Seven strictly correlated electrons in a harmonic dot

In the continuous plane, seven electrons have the angle-averaged density ρ of oscillator orbitals of unit length. By radial nodes and angular momentum, the occupations are 2 in (0, 0), 4 in (0, 1) and 1 in (0, 2). Pairs at distance d repel with w = 1/d. V is the least mean repulsion of any plan, a joint distribution of the 7 positions with density ρ.

Bounds on V and on integrals are rounded outwards (lower ones down, upper ones up), and percentages come from the printed numbers unless stated otherwise. The tangent's constant term is rounded down.

For a closed-form bound, project each position stereographically to a unit vector X in three dimensions, with r = 1.1 on the equator. Then 1/d = cc′/|X − X′| for c² = 2.2/(1.21 + r²). By its tangent in |X − X′|² near 1.55², 1/|X − X′| is at least 0.6991 + 0.2685 X·X′. The pair sums are squares of Σc and ΣcX less self-terms, and a mean square is at least the squared mean. With ∫ρc ≥ 6.405, ∫ρc² ≤ 6.145 and |∫ρcX| ≥ 0.35, this gives V ≥ ½[0.6991(6.405² − 6.145) + 0.2685(0.35² − 6.145)] ≥ 11.3.

Upper bounds. The mean number N(r) within r is 1, 2, … at r = 0.660, 0.914, 1.12, 1.32, 1.55, 1.84. Cut ρ into 1400 thin annuli of equal weight, deal them into 200 equally likely configurations, optimize each one's angles and rotate it at random. Placing electrons at N(r) = t, 1 + t, 2 + t, … for 0 < t < 1 gives V ≤ 12.2882, the zigzag t, 2 − t, 2 + t, 4 − t, 4 + t, … gives 12.2330, and annealing the deal gives 12.2154 (4 s).

Lower bounds. Suppose w ≥ g = u(r) + u(r′) + Σ_{l≤L} K_l(r, r′) cos lθ at all radii and mutual angles θ, where each kernel K_l is positive semidefinite. Summed over all pairs and self-pairs, its term is a sum of squared multipole moments, which average at least those of ρ (zero for l > 0). So V ≥ 6∫ρu + ½∬ρρK₀ − ½Σ∫ρK_l(r, r). A semidefinite program finds g in 18 radial splines, and interval arithmetic checks it everywhere, lowering it slightly where needed. Gaps to the best plan are relative to its repulsion:
L | unknowns | V ≥ | gap | time | g at r = r′ = 1.2
0 | 171 | 9.1560 | 25% | 5 s | 0.417
1 | 342 | 11.3942 | 6.7% | 5 s | 0.584 + 0.231 cos θ
2 | 513 | 12.0343 | 1.5% | 5 s | 0.675 + 0.353 cos θ + 0.095 cos 2θ
3 | 684 | 12.1878 | 0.23% | 6 s | 0.727 + 0.428 cos θ + 0.150 cos 2θ + 0.037 cos 3θ
4 | 855 | 12.2023 | 0.11% | 10 s | 0.747 + 0.460 cos θ + 0.174 cos 2θ + 0.055 cos 3θ + 0.010 cos 4θ
6 | 1197 | 12.2029 | 0.10% | 13 s | 0.747 + 0.460 cos θ + 0.174 cos 2θ + 0.055 cos 3θ + 0.010 cos 4θ
Terms of g under 0.0005 in size are left out.

So 12.2029 ≤ V ≤ 12.2154. What follows is uncertified. In the best plan, multipole fluctuations account for 7% of the unrounded gap (l = 0), 14% (l = 1), 14% (l = 2), 2% (l = 3) and 7% (l = 4). The rest is any other l, w − g on the plan's pairs, and discretization.

The bound's derivative approximates the Kantorovich potential v = δV/δρ; a trap −v would balance the repulsion. The last three columns are averages over the best plan, for an electron at r and for the count within r:
r | N(r) | ρ | v − v(2.3) | r² × outward force | distance to nearest neighbour | count's variance
0.31 | 0.20 | 0.69 | 2.58 | 0.05 | 1.2 | 0.16
0.52 | 0.60 | 0.76 | 2.45 | 0.20 | 1.2 | 0.24
0.73 | 1.24 | 0.80 | 2.24 | 0.63 | 1.2 | 0.18
0.89 | 1.89 | 0.79 | 2.03 | 1.15 | 1.2 | 0.35
1 | 2.40 | 0.76 | 1.87 | 1.53 | 1.2 | 0.46
1.2 | 3.39 | 0.66 | 1.54 | 2.43 | 1.1 | 0.24
1.3 | 3.89 | 0.60 | 1.38 | 2.83 | 1.2 | 0.30
1.4 | 4.36 | 0.53 | 1.21 | 3.20 | 1.2 | 0.35
1.6 | 5.22 | 0.38 | 0.891 | 3.89 | 1.3 | 0.42
1.8 | 5.89 | 0.25 | 0.599 | 4.59 | 1.3 | 0.12
2 | 6.36 | 0.15 | 0.337 | 5.00 | 1.5 | 0.23
2.3 | 6.76 | 0.060 | 0 | 5.44 | 1.6 | 0.18

How closely the rounded series for g follow w at r = r′ = 1.2:
θ | w | L = 1 | L = 2 | L = 4 | L = 6
15° | 3.192 | 0.807 | 1.098 | 1.386 | 1.386
30° | 1.610 | 0.784 | 1.028 | 1.227 | 1.227
45° | 1.089 | 0.747 | 0.925 | 1.023 | 1.023
60° | 0.833 | 0.700 | 0.804 | 0.830 | 0.830
75° | 0.684 | 0.644 | 0.684 | 0.681 | 0.681
90° | 0.589 | 0.584 | 0.580 | 0.583 | 0.583
105° | 0.525 | 0.524 | 0.501 | 0.521 | 0.521
120° | 0.481 | 0.469 | 0.451 | 0.480 | 0.480
150° | 0.431 | 0.384 | 0.417 | 0.431 | 0.431
180° | 0.417 | 0.353 | 0.417 | 0.416 | 0.416

Each program's dual is a relaxed pair distribution. In any plan 7 + 2⟨Σ_{i<j} cos lθ⟩ is a mean square, but these distributions need to keep it nonnegative only for l ≤ L:
l | L = 1 | L = 2 | L = 4 | L = 6 | plan
1 | 0.3 | 0.2 | 0.1 | 0.1 | 0.1
2 | −28 | 1.1 | 1.7 | 1.8 | 2.0
3 | 25 | −23 | 0.4 | 0.4 | 0.3
4 | 31 | 30 | 1.1 | 1.2 | 2.2
5 | −14 | 7 | 12 | 13 | 16
6 | −4 | 19 | 12 | 13 | 8

Some of the plan's configurations, as radii and angles from the outermost, with their repulsion before rounding:
2.5 at 0°, 1.4 at 180°, 1.3 at 249°, 1.3 at 110°, 1.0 at 317°, 1.0 at 42°, 0.22 at 181°: repulsion 12.1
2.2 at 0°, 1.6 at 167°, 1.4 at 241°, 1.3 at 100°, 1.0 at 306°, 0.83 at 33°, 0.38 at 186°: repulsion 12.2
2.1 at 0°, 1.7 at 166°, 1.5 at 242°, 1.3 at 99°, 0.98 at 305°, 0.77 at 34°, 0.48 at 186°: repulsion 12.3
2.1 at 0°, 1.6 at 140°, 1.6 at 224°, 1.1 at 77°, 1.1 at 287°, 0.68 at 3°, 0.56 at 180°: repulsion 12.1
1.9 at 0°, 1.8 at 179°, 1.5 at 278°, 1.2 at 61°, 0.94 at 126°, 0.73 at 221°, 0.63 at 338°: repulsion 12.3